Weighted clusters for the spin-1/2 Heisenberg model in a field on a bond-depleted checkerboard lattice, J = (1, 0.4, 0.5), h = 1.5

Spins 1/2 sit on an infinite checkerboard lattice with 1/6 of its bonds removed. Its 2D cell has eight sites (A1 to A4, B1 to B4), and B2(−1,0) is B2 shifted by (−1,0) cells. Each cell's 20 bonds form three symmetry classes:
class 1, J₁ = 1: A1–A2, A1–A3, A2–A4, A3–A4 (making squares)
class 2, J₂ = 0.4: A1–B2(−1,0), A1–B3(−1,0), A2–B1(0,−1), A2–B4(0,−1), A3–B1, A3–B4, A4–B2, A4–B3 (making squares)
class 3, J₃ = 0.5: A1–B1, A1–B1(0,−1), A2–B2, A2–B2(−1,0), A3–B3, A3–B3(−1,0), A4–B4, A4–B4(0,−1) (making chains)
H = Σ J Sᵢ·Sⱼ − h Σ Sᶻᵢ counts each bond once, with h = 1.5 and ħ = 1. Bound the ground-state energy per site, e.

Bounds are rounded outwards (lower ones down, upper ones up), and the levels in the term-by-term sum down; a tiny safety margin can shift even round values. Gaps and percentages come from the printed numbers.

Let c₁, c₂, c₃ be the means of ⟨S·S⟩ over each class and m(A), m(B) those of ⟨Sᶻ⟩ over each letter's sites. Then e = 0.5 c₁ + 0.4 c₂ + 0.5 c₃ − 0.75 m(A) − 0.75 m(B). Let each bond take the field (15/38)|J| from an A site and (5/6)|J| from a B site. One bond splits by its total Sᶻ, with levels −0.75, 0.25, −11/76, 49/76 in class 1; −0.1 ± √(0.2² + (5/57)²), −83/570, 197/570 in class 2; −0.125 ± √(0.25² + (25/228)²), −83/456, 197/456 in class 3. Term by term, e ≥ −(1/2) × 0.75 − 0.3184 − 0.398 = −1.0914.

Any state bounds e from above. These repeat a unit along the given cell vectors, perhaps with commuting or disjoint gates on top, so that interval arithmetic can evaluate them on the infinite lattice.
optimized unit | repeated by | e ≤
eight unentangled spins | (1,0) (0,1) | −0.5234
eight spins with 20 commuting gates exp(−iθSᶻSᶻ), one a bond, in local axes | (1,0) (0,1) | −0.5905
one 16-site cluster | (1,1) (1,−1) | −0.6294
one 16-site cluster joined by four 4-site gates | (1,1) (1,−1) | −0.6320

For Anderson's cluster bound, spread one cell's total couplings, 4 for c₁, 3.2 for c₂, 4 for c₃, −6 for m(A) and −6 for m(B), over the matching terms in a cluster, to make an operator W. Averaged over its symmetry copies, ⟨W⟩ = 8e in the ground state, so e ≥ λ/8 for its lowest eigenvalue λ. The weights can be tuned, and other terms added with weights that cancel over equivalent places, since neither changes that average. These are six of 50 clusters tried with tuned weights, each the best trade-off of bound and simplicity in its size range, except V, picked as a weaker contrast:
I, A1 with four of its six neighbours: A1, A2, A3, B1, B1(0,−1)
II, a triangle with four of its nine neighbours: A1, A3, B1, B3(−1,0), A4, B4, A2
III, a triangle with six of its nine neighbours: A1, A3, B1, B3(−1,0), A4, B4, A2, A2(0,1), A1(0,1)
IV, a class-1 square with its eight neighbours: A1, A2, A4, A3, B1, B2, B3, B4, B1(0,−1), B2(−1,0), B3(−1,0), B4(0,−1)
V, a class-2 square with its eight neighbours: A1, B2(−1,0), A4(−1,0), B3(−1,0), A2, A3, A2(−1,0), A3(−1,0), B1, B1(0,−1), B4(−1,0), B4(−1,−1)
VI, a class-2 square with its eight neighbours and two further sites: A1, B2(−1,0), A4(−1,0), B3(−1,0), A2, A3, A2(−1,0), A3(−1,0), A4, A1(−1,0), B1, B1(0,−1), B4(−1,0), B4(−1,−1)

The table has certified lower bounds on e, with the number of free weights in brackets. The gap is from a row's best bound to the best trial state's energy, relative to that energy's magnitude, 0.6320.
cluster | sites | bonds by class | equal weights | tuned weights | added pair terms | added three-site terms | gap | seconds
I | 5 | 2+2+2 | −0.7654 | −0.6535 (1) | none free | none free | 3.4% | 0.2
II | 7 | 4+3+3 | −0.6741 | −0.6438 (12) | −0.6413 (36) | −0.6406 (111) | 1.4% | 0.6
III | 9 | 5+5+4 | −0.6793 | −0.6376 (18) | −0.6353 (56) | −0.6348 (199) | 0.44% | 15
IV | 12 | 4+8+8 | −0.6355 | none free | none free | none free | 0.55% | 0.6
V | 12 | 4+8+8 | −0.7288 | −0.6464 (4) | −0.6463 (8) | −0.6460 (16) | 2.2% | 5
VI | 14 | 8+8+8 | −0.6607 | −0.6347 (6) | −0.6346 (18) | not run | 0.41% | 16
On VI, tuned weights close 91% of the gap from −0.6607 and added pair terms 0.35%. The 9 sites of III beat the 12 of V by 0.0112.

Number the sites of IV from 1 to 12. Equal weights put 1 for c₁ on 1–2, 1–4, 2–3, 3–4; 0.4 for c₂ on 1–10, 1–11, 2–9, 2–12, 3–6, 3–7, 4–5, 4–8; 0.5 for c₃ on 1–5, 1–9, 2–6, 2–10, 3–8, 3–12, 4–7, 4–11; −1.5 for m(A) on 1, 2, 3, 4; −0.75 for m(B) on 5, 6, 7, 8, 9, 10, 11, 12. For total Sᶻ = 2, 3, 4, 5, 6, W's lowest levels are −3.8607, −4.4500, −5.0833, −4.6029, −3.2000, and no other sector goes below the least of them. Interval Cholesky factorization proves W ≥ −5.0834, so e ≥ −0.6355.

The best lower bound is the table's entry for VI with added pair terms, whose certificate isn't printed. So −0.6346 ≤ e ≤ −0.6320, which is 0.1086 to 0.1112 below the unentangled state's −0.5234. Diagonalizing 16 sites with periods (1,1) (1,−1) gives an uncertified −0.6321.
uncertified mean | optimum of cluster VI | best trial state | difference × coefficient in e
c₁ | −0.4892 | −0.4890 | 0.0001
c₂ | −0.0044 | −0.0002 | 0.0017
c₃ | −0.0339 | −0.0250 | 0.0045
m(A) | 0.0053 | 0.0057 | −0.0003
m(B) | 0.4897 | 0.4943 | −0.0035
The last column adds up to 0.0025, which differs from cluster VI's gap of 0.0026 owing to rounding.

Reusing cluster IV, without added terms, at other values of h gives these bounds, beside some of its uncertified means:
h | e ≥ | m(A) | m(B)
0 | −0.2988 | 0.00 | 0.00
0.5 | −0.3830 | 0.01 | 0.50
1 | −0.5091 | 0.01 | 0.50
2 | −0.7630 | 0.25 | 0.50
2.5 | −0.9506 | 0.25 | 0.50
3.5 | −1.4001 | 0.50 | 0.50
Used as a trial state at another h, the original ground state has energy e + (−0.5 m(A) − 0.5 m(B))(h − 1.5), which can't be below that row's bound. Since e ≤ −0.6320, h = 2 gives 0.5 m(A) + 0.5 m(B) ≤ (−0.7630 + 0.6320)/(−0.5) ≤ 0.262 and h = 0.5 gives 0.5 m(A) + 0.5 m(B) ≥ (−0.3830 + 0.6320)/1 ≥ 0.249.